Three electrons on a sphere around a monopole

Three electrons move on a continuous sphere of radius R = 8 bohr, pierced evenly by four flux quanta (all Landau levels, no Zeeman term). In units of R and ħ²/mR², and with kinetic momenta π, H = Σ½πᵢ² + ΣV over three pairs, with V = 8/r along the chord r. E is the lowest level with S = 1/2, L = 1.

Bounds are rounded outwards (lower ones down, upper ones up). Gaps come from the printed numbers.

Shells l = 2, 3, 4, 5, … have energies 1, 4, 8, 13, … This symmetry first occurs in the configuration (2)³, and has 1, 3, 3, 2, 1, 6, 1, … multiplets at kinetic energies 3, 6, 9, 10, 12, 13, 15, … So r ≤ 2 gives E ≥ 3 + 3 × 4 = 15.

In Legendre polynomials 1/r = ΣPₖ and r = 4/3 − (4/5)P₁ − (4/21)P₂ − (4/45)P₃ − (4/77)P₄ − … By exchange symmetry and angular momentum J, that state and the first of some other symmetries have these numbers of pairs.
pair | J | ⟨1/r⟩ = ⟨P₀⟩ + ⟨P₁⟩ + … | ⟨r⟩ | S = 1/2, L = 1 | S = 3/2, L = 1 | S = 3/2, L = 3 | S = 1/2, L = 3
(2)², antisymmetric | 1 | 1 − 5/9 + 1/7 + 0 − 1/189 = 110/189 | 520/297 | 7/10 | 8/5 | 3/5 | 6/5
(2)², antisymmetric | 3 | 1 + 0 − 8/49 − 5/196 − 1/1764 = 715/882 | 2210/1617 | 4/5 | 7/5 | 12/5 | 3/10
(2)², symmetric | 2 | 1 − 1/3 − 3/49 + 2/49 + 1/441 = 286/441 | 2600/1617 | 3/2 | 0 | 0 | 3/7
(2)², symmetric | 4 | 1 + 4/9 + 4/49 + 1/196 + 1/15876 ≈ 1.5312 | 0.96177 | 0 | 0 | 0 | 15/14
For S = 1/2, L = 1, first order is 3 + 8 × (0.4074 + 0.6485 + 0.9728), so E ≤ 19.230. Bazley's V ≥ Π(ΠV⁻¹Π)⁻¹Π, with Π projecting on this configuration, puts 1/⟨r⟩ for ⟨1/r⟩, giving 3 + 8 × (0.3998 + 0.5853 + 0.9329) ≈ 18.344, but the untouched levels start at 6, so only that much is proved.

Projecting V + c on all products under a kinetic cut leaves the others above cut − 3c. For example 1/(V + 5.7) ≈ 0.0823 − 0.0301P₁ − 0.0145P₂ − 0.00835P₃ − … Against Rayleigh–Ritz there, relative to the Coulomb shift 15.6:
cut | multiplets | c | lower | upper | gap | time
10 | 7 | 0 | 10.000 | 18.697 | 56% | 60 ms
16 | 17 | 0 | 16.000 | 18.628 | 17% | 0.17 s
24 | 39 | 1.7 | 18.6139 | 18.6164 | 0.016% | 0.34 s
36 | 84 | 5.7 | 18.61483 | 18.61566 | 0.0053% | 2.2 s
At the last cut c = 0 would give 18.61454. Altogether 18.61483 ≤ E ≤ 18.61566. In the trial state's main configurations, the projected (and trial) state has weight 0.915 (0.915) in (2)³, 0.054 (0.054) in (2)²(3), 0.024 (0.024) in (2)(3)², 0.003 (0.004) in (2)(3)(4) and 0.002 (0.002) in (2)²(4), and its pairs average P₁ ≈ −0.361 (−0.361), P₂ ≈ −0.065 (−0.065) and P₃ ≈ 0.069 (0.069).

The same method encloses those other symmetries' lowest levels.
symmetry | first in | first order | lowest level | against E
S = 3/2, L = 1 | (2)³ | 3 + 8 × (0.9312 + 1.1349) ≈ 19.529 | [18.7551, 18.7562] | 0.13944 to 0.14137 above
S = 3/2, L = 3 | (2)³ | 3 + 8 × (0.3492 + 1.9456) ≈ 21.358 | [19.6992, 19.7006] | 1.08354 to 1.08577 above
S = 1/2, L = 3 | (2)³ | 3 + 8 × (0.6984 + 0.2432 + 0.2779 + 1.6406) ≈ 25.881 | [20.4702, 20.4744] | 1.85454 to 1.85957 above